A Delsarte–Yudin test of the axes through an eigenspace embedding of the affine polar graph VO⁺(6, 2) as a ground state of 1/r on ℝP²⁷

N = 64 undirected axes in ℝ²⁸ act as classical particles. Two at an angle θ have the distance r = sin θ. The energy E sums 1/r over all 2016 pairs, and E₀ is its minimum. The candidate is the axes through the vertices of the affine polar graph VO⁺(6, 2), which is distance-regular with intersection array {35, 16; 1, 20}, projected on the eigenspace −5 of its adjacency matrix and normalized.

Bounds are rounded outwards (lower ones down, upper ones up).

A vertex has 35, 28 others at graph distances 1, 2. The eigenvalue equation for the inner products t_i at distance i reads 35t₁ = −5, 1 + 18t₁ + 16t₂ = −5t₁, so they are −1/7, 1/7. Their squares sum to 16/7 over all vertices, which confirms the dimension 64/(16/7) = 28. For axes these inner products are squared.

With t = cos²θ, a pair has f(t) = 1/(1 − t)^(1/2). The zonal polynomials of ℝP²⁷ are P₁ = (28t − 1)/27, P₂ = (320t² − 60t + 1)/261, P₃ = (13056t³ − 5440t² + 480t − 5)/8091, … Decimals are calculated from unrounded values, and then rounded.
t | partners n | f | P₁ | P₂ | P₃
1/49 | 63 | 1.01036297 | −1/63 | −73/208887 | 0.00032643
So E/N = ½ Σ n f = 31.8264336. The candidate's structure factors S_k = 1 + Σ n P_k are S₁ = 0, S₂ = 9728/9947, S₃ = 1.0206, so it's a 1-design. Any configuration's S_k are sums of squares, and for h = Σ c_k P_k,
2E/N = 64c₀ − h(1) + Σ n (f − h) + Σ_(k≥1) c_k S_k.
A bound needs h ≤ f and c₁, c₂, … ≥ 0.

Equality needs h to touch f at the candidate's value of t, tangentially. That takes degree 1, which the design's strength covers. At t = 1/49, f = 1.01036297 and f′ = 0.5157061, so the tangent is h = 1.01825643 + 0.497288025 P₁. The slack f − h = (t − 1/49)² f⁽²⁾(ξ)/2 is nonnegative, like every derivative of f.

Hence E₀/N ≥ (64c₀ − h(1))/2 ≈ (64 × 1.01825643 − 1.51554446)/2. Both slack sums vanish exactly on the candidate, so it is a ground state, and 31.826433 ≤ E₀/N ≤ 31.826434. Newton's products have no negative coefficient on P₁, P₂, …, so the proof works for every f with nonnegative derivatives: the candidate is universally optimal in Cohn and Kumar's sense.